Closed-form bounds for a C₁₀H₁₀ non-Kekulé diradical with one hexagon in the Hubbard model

The molecule is C₁₀H₁₀, with the SMILES [CH2]C(=C)c1cccc([CH2])c1. Its 10 carbons, numbered in that order, have one π orbital each, and the 10 bonds are 1–2–3, 4–5–6–7–8–9, 2–4, 4–10 and 8–10. The Hamiltonian is H = −t Σ hᵢⱼ + U Σ nᵢ↑nᵢ↓, where hᵢⱼ = Σσ (c†ᵢσ cⱼσ + h.c.) hops along a bond. Here t = 1 and U = 12, so energies are in units of t.

We bracket E₀, the lowest energy of this finite lattice model with 10 π electrons, from the bond graph and its spectrum. Working figures are rounded, while bounds come from interval arithmetic.

Bounds are rounded outwards (lower ones down, upper ones up), and working figures to the nearest. Gaps and percentages come from the printed bounds.

The graph is bipartite, with the five atoms 1, 3, 4, 6 and 8 on one sublattice and five on the other, so by Lieb's theorem the ground state has spin 0. Its adjacency matrix A has two zero eigenvalues, and the others are ±x, where y = x² solves y⁴ − 10y³ + 32y² − 38y + 14 = 0. So x = 2.24284, 1.69274, 1.19188 and 0.82688. Dropping the repulsion gives E₀ ≥ −2Σx ≥ −11.909.

Langer and Mattis's bound splits H − 30 by spin, into two copies of Tσ + 3Σsᵢ(nᵢσ − ½), where Tσ is one spin's hopping and sᵢ = 2nᵢ,−σ − 1 = ±1 is conserved. With s the diagonal matrix of those signs, each is at least −½tr√(A² + 9 − 3(As + sA)). Changing sign on one sublattice reverses only the last term, so by concavity it can be dropped:
E₀ ≥ 30 − tr√(A² + 9) ≈ 30 − 2(3.7457 + 3.4446 + 3.2281 + 3.1119) − 2×3 = −3.0606, and the certified bound is E₀ ≥ −3.061.

Counting closed walks avoids the eigenvalues. From tr A² = 20, Jensen's inequality gives E₀ ≥ 30 − 10√(2 + 9) ≥ −3.167. The graph has 10 bonds, 13 two-bond paths, 14 three-bond paths, three three-armed stars and one 6-cycle, so tr A⁴ = 2×10 + 4×13 = 72 and tr A⁶ = 2×10 + 12×13 + 6×14 + 12×3 + 12×1 = 308. The Gauss rule with these moments of y = x² has nodes at the roots of 40y² − 205y + 122, 0.6873 and 4.4377, with weights 6.4998 and 3.5002. It can only overestimate √(y + 9), whose fourth derivative is negative, so E₀ ≥ −3.062, which recovers 99% of the 0.106 that Jensen lost.

For upper bounds, let the two spins fill the negative levels of −A with opposite staggered potentials ±Δ. At Δ = 5.8, with ω = √(x² + Δ²), each eigenvalue ±x contributes −x²/ω to the hopping energy and Δ/ω to the total staggered moment.

x | eigenvalues | ω | x²/ω | Δ/ω
2.24284 | 2 | 6.21855 | 0.80892 | 0.93269
1.69274 | 2 | 6.04197 | 0.47424 | 0.95995
1.19188 | 2 | 5.92120 | 0.23991 | 0.97953
0.82688 | 2 | 5.85865 | 0.11670 | 0.98999
0.00000 | 2 | 5.80000 | 0.00000 | 1.00000

The hopping energy is −3.27954, and the moment per atom is m = 0.972432. Each atom's double occupancy is (1 − mᵢ²)/4, and uneven moments only lower the total, so this spin-density wave's repulsion is at most 30(1 − m²) ≈ 1.63128, and E₀ ≤ −1.648. A self-consistent unrestricted determinant reaches −1.651, with |n↑ − n↓| = 0.99 (1, 3, 9), 0.97 (5, 6, 7, 10) and 0.96 (2, 4, 8) on the atoms in brackets.

A product of singlets puts the six-electron ground state on the hexagon {4, 5, 6, 7, 8, 10} (at most −1.3998) and the two-electron one on 2–3 (6 − √40 = −0.3246), and leaves one electron on each of atoms 1 and 9. The other three bonds average to zero, so E₀ ≤ −1.724.

With the product of singlets, −3.061 ≤ E₀ ≤ −1.724, a gap of 78% of that state's binding energy from separate atoms. Redoing the closed-form constructions at other U gives:

U | E₀ ≥ | ≤ spin-density wave | ≤ product of singlets | gap to the best of these
0.5 | −10.957 | −10.717 | −9.040 | 2.2%
1 | −10.099 | −9.548 | −8.162 | 5.8%
2 | −8.644 | −7.395 | −6.645 | 17%
4 | −6.551 | −4.561 | −4.497 | 44%
8 | −4.236 | −2.439 | −2.520 | 68%
16 | −2.376 | −1.242 | −1.306 | 82%